The dipole moment μ_z of LiCN from density matrices under an energy cap

LiCN is linear, in the order Li–C–N along z. It has Li–C = 1.91 Å and C–N = 1.17 Å. Ĥ is the Coulomb Hamiltonian of 10 electrons (6 more are frozen) in 9 orbitals: 4σ² 5σ² 6σ² 1π⁴ of Hartree–Fock (RHF) in cc-pVDZ, and the span of their 4 most occupied MP2 natural virtuals. Its rounded integrals define a finite-basis problem, not the continuum one. Energies are in mEh, with totals counted from E(RHF) = −99.780 Eh. The Fock levels are 4σ −1127 (58% on N), 5σ −554 (54% on N), 6σ −435, 1π −389 (54% on N), 2π 395 (53% on C), 7σ 667 and 8σ 1214 (56% on C). Percentages are uncertified weights of orbitals on atoms and, below, of vectors in excitations i → a of the RHF determinant (only the largest are listed).

ψ is the lowest of 1436 ¹A₁ states (in C₂v), and A is the dipole moment μ_z, Σqz over all charges q, about the centre of nuclear charge (in D). Operators are projected on these states. Enclose ⟨A⟩ in ψ by semidefinite programs over the 570 elements of the one- and two-electron density matrices, given the electron number N, the spin S and an upper bound U on the energy. Bounds are rounded outwards. Widths are taken from the printed bounds; other table entries, intermediate steps and diagnostics use unrounded values.

The one-electron matrix of A has the rounded eigenvalues −6.8, −4.84 (×2), −3.67, −0.94, 0.66, 0.8 (×2), 3.59, and the frozen electrons add 11.55. Filling the unrounded ones from either end with 5 pairs gives A₋ = −30.7 ≤ A ≤ A₊ = 21.4. Shell by shell, RHF gives 11.547 (frozen electrons) − 2×2.748 (4σ) − 2×1.993 (5σ) − 2×0.970 (6σ) − 4×2.348 (1π) ≈ −9.27. Every state has ⟨O†O⟩ ≥ 0 for O ~ aa (D), a†a† (Q) and a†a (G), and ⟨O†O + OO†⟩ ≥ 0 for aaa (T1) and a†aa (T2). For O ~ a†a that keep its spin and spatial symmetry, the eigenstate ψ also obeys 12 Brillouin equations ⟨[Ĥ, O]⟩ = 0 (B) and, being the lowest, stability, ⟨[O†, [Ĥ, O]]⟩ ≥ 0 (St). So ⟨A⟩ lies between the extremes of A over all density matrices that pass these tests and have ⟨Ĥ⟩ ≤ U; no gap is needed. With U = −138.00, from full CI, verified dual solutions give these intervals, whose widths are in units of 0.104, the distance from RHF's −9.266 to the uncertified true −9.162:
conditions | largest block | seconds | energy ≥ | ⟨A⟩ | width
D and occupations ≤ 2 | 21 | 0.41 | −5422 | [−28.1, 12.2] | 390
DQ | 21 | 0.64 | −1034 | [−16.3, 2.1] | 180
DQG | 33 | 1.2 | −157 | [−10.6, −7.6] | 29
DQG + B | 33 | 1.0 | −157 | [−9.54, −8.68] | 8.3
DQG + T1 + T2 | 245 | 27 | −138.87 | [−9.48, −8.84] | 6.2
DQG + T1 + T2 + B | 245 | 28 | −138.87 | [−9.24, −9.08] | 1.5

B removes 71% of the DQG width. It cannot raise the energy bound, since the relaxed set is closed under orbital rotations. T1 and T2 take the distance from that bound to U from 19 to 0.87, for which a square-root law predicts a width of 3×√(0.87/19) ≈ 0.64; it is 0.64. Keeping occupations between 0 and 2, DQG + B gives [−9.7, −8.6] without D, [−9.9, −8.2] without Q and [−14.0, 1.0] without G.

On states of this N and S, with the squares O†O sorted by O's spin, the DQG certificates read, with rounded multipliers, A + 10.6 ⪰ 0.0390(U − Ĥ) + squares, whose mean in ψ includes 68% from singlet G, 14% from triplet G and 8.4% from singlet Q; and −7.6 − A ⪰ 0.0396(U − Ĥ) + squares, whose mean in ψ includes 68% from singlet G, 16% from triplet G and 9.2% from singlet Q. DQG's extreme one-electron density matrices (uncertified) differ most in:
element | of A | at the minimum | in ψ | at the maximum
1π–2π | 2.8 | −0.113 | −0.001 | 0.113
5σ–7σ | 0.54 | −0.081 | −0.007 | 0.059
6σ–7σ | 0.43 | −0.0003 | 0.023 | 0.049
6σ–8σ | 1.7 | −0.020 | 0.001 | 0.016
The minimum has |⟨[Ĥ, O]⟩| = 260 for the rotation of 1π into 2π, and a violated doublet T2 condition, led by a†(1π) a(1π) a(2π). The maximum has |⟨[Ĥ, O]⟩| = 260 for the rotation of 1π into 2π, and a violated doublet T2 condition, led by a†(1π) a(1π) a(2π).

Looser caps give these intervals, beside the extremes over genuine states under the same cap:
cap U | all ¹A₁ states (uncertified) | DQG | DQG + B | DQG + B + St
none | – | [−30.7, 21.4] | [−25.2, 20.2] | [−17.2, 3.9]
0 (RHF) | [−13.1, −5.1] | [−13.4, −4.8] | [−10.8, −7.3] | [−10.8, −7.3]
−127.2 (CISD) | [−10.3, −8.0] | [−11.0, −7.3] | [−9.7, −8.5] | [−9.7, −8.5]
−138.00 (full CI) | [−9.190, −9.133] | [−10.6, −7.6] | [−9.54, −8.68] | [−9.54, −8.68]

Under the RHF and CISD caps, DQG + B gives a narrower interval than perfect knowledge of which density matrices belong to states would. With no cap, B and St leave 40% of DQG's interval, and B alone 87%. The RHF value, −9.266, is first excluded by DQG + T1 + T2 + B, and that proves that correlation in this space raises ⟨A⟩ by 0.02 to 0.19 D. ⟨A⟩ is negative, as DQG is the first to prove, so that the N end is the negative one.